Quantum free energy of three quartic wells in a row at T = 1/2

With ħ and Boltzmann's constant 1, H = (p_x² + p_y² + p_z²)/2 + V on the whole of space, and V = −x² − (1/4)xy − y² − (1/4)yz − z² + (1/4)x⁴ + (1/4)y⁴ + (1/4)z⁴. Bound F = −T ln Z, where Z = tr e^(−H/T).

Bounds are rounded outwards (lower ones down, upper ones up), and the gaps between them come from the printed numbers, unless stated otherwise.

Take a Gaussian state centred at (29/25, 32/25, 29/25) with covariances [8/25, 1/50, 0; 1/50, 7/25, 1/50; 0, 1/50, 8/25] in position and [15/17, −1/17, 0; −1/17, 1, −1/17; 0, −1/17, 15/17] in momentum. By Wick, ⟨x⁴⟩ ≈ 4.7014, ⟨y⁴⟩ ≈ 5.67207, ⟨z⁴⟩ ≈ 4.7014, ⟨x²⟩ ≈ 1.6656, ⟨xy⟩ ≈ 1.5048, ⟨y²⟩ ≈ 1.9184, ⟨yz⟩ ≈ 1.5048 and ⟨z²⟩ ≈ 1.6656, so ⟨H⟩ ≈ 1.38235 + 1.17535 + 1.41802 + 1.17535 − 1.66560 − 0.37620 − 1.91840 − 0.37620 − 1.66560 ≈ −0.8509. The covariances' product has eigenvalues (n + ½)² = (237 − √3)/850, (237 + √3)/850, 24/85, and those Bose occupations give the entropy S = Σ[(n + 1)ln(n + 1) − n ln n] ≈ 0.3976. Any state has ⟨H⟩ − TS ≥ F (Gibbs–Bogoliubov), so F ≤ −1.0497.

Oscillator states |n,m,l⟩ of frequencies 4/5, 4/5 and 4/5 have ⟨H⟩ = (75/128)n² + (75/128)m² + (75/128)l² − (169/640)n − (169/640)m − (169/640)l − 507/1280, whose lowest values are −0.396, −0.074, −0.074, −0.074, 0.248, 0.248, 0.248. By Peierls's inequality their Boltzmann factors sum to at most Z, so all those with n, m, l ≤ 9 together give F ≤ −1.0553.

From below, V = (1/5)x² − (1/4)xy + (1/4)y² − (1/4)yz + (1/5)z² − 1777/400 + P with P = (1/4)(x² − 12/5)² + (1/4)(y² − 5/2)² + (1/4)(z² − 12/5)² ≥ 0. Dropping P lowers every level, and leaves a harmonic well with floor −1777/400, Hessian [2/5, −1/4, 0; −1/4, 1/2, −1/4; 0, −1/4, 2/5] and ω² = (9 − √51)/20, 2/5, (9 + √51)/20. The floor plus Σ T ln(2 sinh(ω/2T)), about −4.4425 − 0.2397 + 0.1504 + 0.3585, gives F ≥ −4.1733.

Another split, picked for its gap in a larger basis, is V = (5/6)x² − (1/4)xy + (5/6)y² − (1/4)yz + (5/6)z² − 121/12 + P with P = (1/4)(x² − 11/3)² + (1/4)(y² − 11/3)² + (1/4)(z² − 11/3)². Now keep P, and let Π project on the harmonic well's states of few quanta. The levels of ΠHΠ bound F from above. Replacing P by the smaller PΠ(ΠPΠ)⁻¹ΠP (Bazley–Fox) bounds it from below, and changes only finitely many harmonic levels, so the rest sum exactly. Gaps are relative to the estimated mean energy above V's minimum, Δ ≈ 3.35.
quanta | states | F ≥ | F ≤ | gap/Δ | time
1 | 4 | −6.598 | −0.385 | 185% | 0.01 s
2 | 10 | −5.612 | −0.934 | 140% | 0.01 s
3 | 20 | −4.593 | −1.274 | 99.1% | 0.02 s
4 | 35 | −3.577 | −1.490 | 62% | 0.03 s
6 | 84 | −2.110 | −1.689 | 13% | 0.08 s
8 | 165 | −1.817 | −1.750 | 2.0% | 0.3 s
11 | 364 | −1.7796 | −1.7732 | 0.19% | 1 s
14 | 680 | −1.77691 | −1.77617 | 0.022% | 4 s
With 165 states the first levels lie in [−1.21, −1.17], [−1.18, −1.09], [−0.62, −0.57], [−0.60, −0.55], [−0.39, −0.31], [−0.32, −0.27], [0.007, 0.10]. With the first split, 84 states would leave an unrounded gap of 46% of Δ. That split's harmonic bound beats the first row's lower bound.

These are the bounds on F over a range of temperatures, with each simple method's parameters chosen anew.
T | harmonic: F ≥ | 680 states | Gaussian: F ≤ | Peierls: F ≤
1 | −5.965 | [−3.131, −3.126] | −2.168 | −2.440
1/2 | −4.174 | [−1.777, −1.776] | −1.049 | −1.055
1/4 | −3.599 | [−1.369, −1.367] | −1.008 | −1.008
1/8 | −3.439 | [−1.251, −1.250] | −1.008 | −1.008